80 bosons in a double well with attraction: bounds from sums of squares

80 bosons share two modes, with hopping 50 and on-site interaction U = −1. S_z is half the population difference, and a constant is dropped. On the 81 states of S = 40, with [S_x, S_y] = iS_z,
H = −S_z² − 100 S_x.
Bound the lowest eigenvalue E.

Bounds are rounded outwards (lower ones down, upper ones up). Gaps and percentages come from the printed numbers, unless stated otherwise.

A coherent state along the unit vector n has ⟨S_x²⟩ = 1580 n_x² + 20, so ⟨H⟩ = −1580 n_z² − 4000 n_x − 20. At n = (1, 0, 0), E ≤ −4020.00. At the unrounded minimum the curvatures of ⟨H⟩/S are 21.00 and 100.0, so harmonic fluctuations would lower its −4020.000 by (√100.0 − √21.00)²/4, to −4027.337 (uncertified). With m the projection on the unrounded best n, the states m = 39 and 38 lie 60.5 and 122 above m = 40, and |⟨40|H|38⟩| ≈ 28.1. Mixing m ≥ 38 gives E ≤ −4026.163, m ≥ 36 gives E ≤ −4027.089, m ≥ 32 gives E ≤ −4027.235 and m ≥ 24 gives E ≤ −4027.237.

Berezin–Lieb. H is an integral over coherent-state projectors, which resolve the identity, of a function found by S_x → 41 n_x and S_x² → 41·41.5 n_x² − 20.5. So E is at least that function's minimum on the sphere. The function is −1701.5 n_z² − 4100 n_x + 20.5. Adding 2041.8 (n² − 1) and completing squares, E ≥ 20.5 − 2041.8 − 2050²/2041.8 ≥ −4079.54.

Real squares. Adding 1.23 times the Casimir S_x² + S_y² + S_z² = 1640 gives H + 2017.2 = 1.23 S_x² + 1.23 S_y² + 0.23 S_z² − 100 S_x. Completing each square, E ≥ −2017.2 − 50²/1.23 ≥ −4049.73. Equality would need the sharp values S_x ≈ 40.7, S_y = 0 and S_z = 0, against ΔS_y ΔS_z ≥ |⟨S_x⟩|/2 ≈ 20.35.

Complex squares are positive too, and bring in the commutators:
A = 1.248 S_x − 49.722, A†A = 1.557504 S_x² − 124.106112 S_x + 2472.277284,
B = 0.248 S_z − 0.556 iS_y, B†B = 0.309136 S_y² + 0.061504 S_z² − 0.137888 S_x.
With 1.248 times the Casimir,
H + 2046.72 = 1.248 S_x² + 1.248 S_y² + 0.248 S_z² − 100 S_x = A†A/1.248 + B†B/0.248 + r S_y² − 49.722²/1.248,
where r = 1.248 − 0.556²/0.248 ≈ 0.0015 > 0. So E ≥ −2046.72 − 49.722²/1.248 ≥ −4027.72.

Diagonalization gives E ≤ −4027.23757, which is about 7.24 below the best coherent state's −4020.000. Gaps are shares of that 7.24. The ground state's unrounded moments give ⟨A†A/1.248⟩ ≈ 0.42, ⟨B†B/0.248⟩ ≈ 0.042 and ⟨r S_y²⟩ ≈ 0.014. The harmonic estimate is too low by 1.4%. The best sums of squares of polynomials of degree d in the spin give these bounds, beside the (uncertified) moments of their dual solutions. Each row has its own certificate, which isn't printed, so d = 1 can beat the rounded squares above.
d | operators | E ≥ | gap | ⟨S_x²⟩ | ⟨S_y²⟩ | ⟨S_z²⟩ | ⟨S_x⟩ | time
1 | 4 | −4027.69809 | 6.4% | 1586.47 | 8.88 | 44.65 | 39.83 | 10 ms
2 | 9 | −4027.23761 | 0.00055% | 1588.43 | 9.42 | 42.15 | 39.85 | 50 ms
exact | – | −4027.23758 | – | 1588.43 | 9.42 | 42.15 | 39.85 | –

For other spins, with the linear terms multiplied by S/40, the energy, that scale and each method's gap are below. The row S = 40 uses the figures above, and the others unrounded ones.
S | E ≤ | scale | Berezin–Lieb | real squares | d = 1 | d = 2
10 | −256.57 | 1.58 | 818% | 356% | 25% | ≤0.01%
20 | −1013.44 | 3.45 | 756% | 326% | 13% | ≤0.01%
40 | −4027.23 | 7.24 | 722% | 311% | 6.4% | 0.00055%
80 | −16054.85 | 14.9 | 705% | 302% | 3.2% | ≤0.01%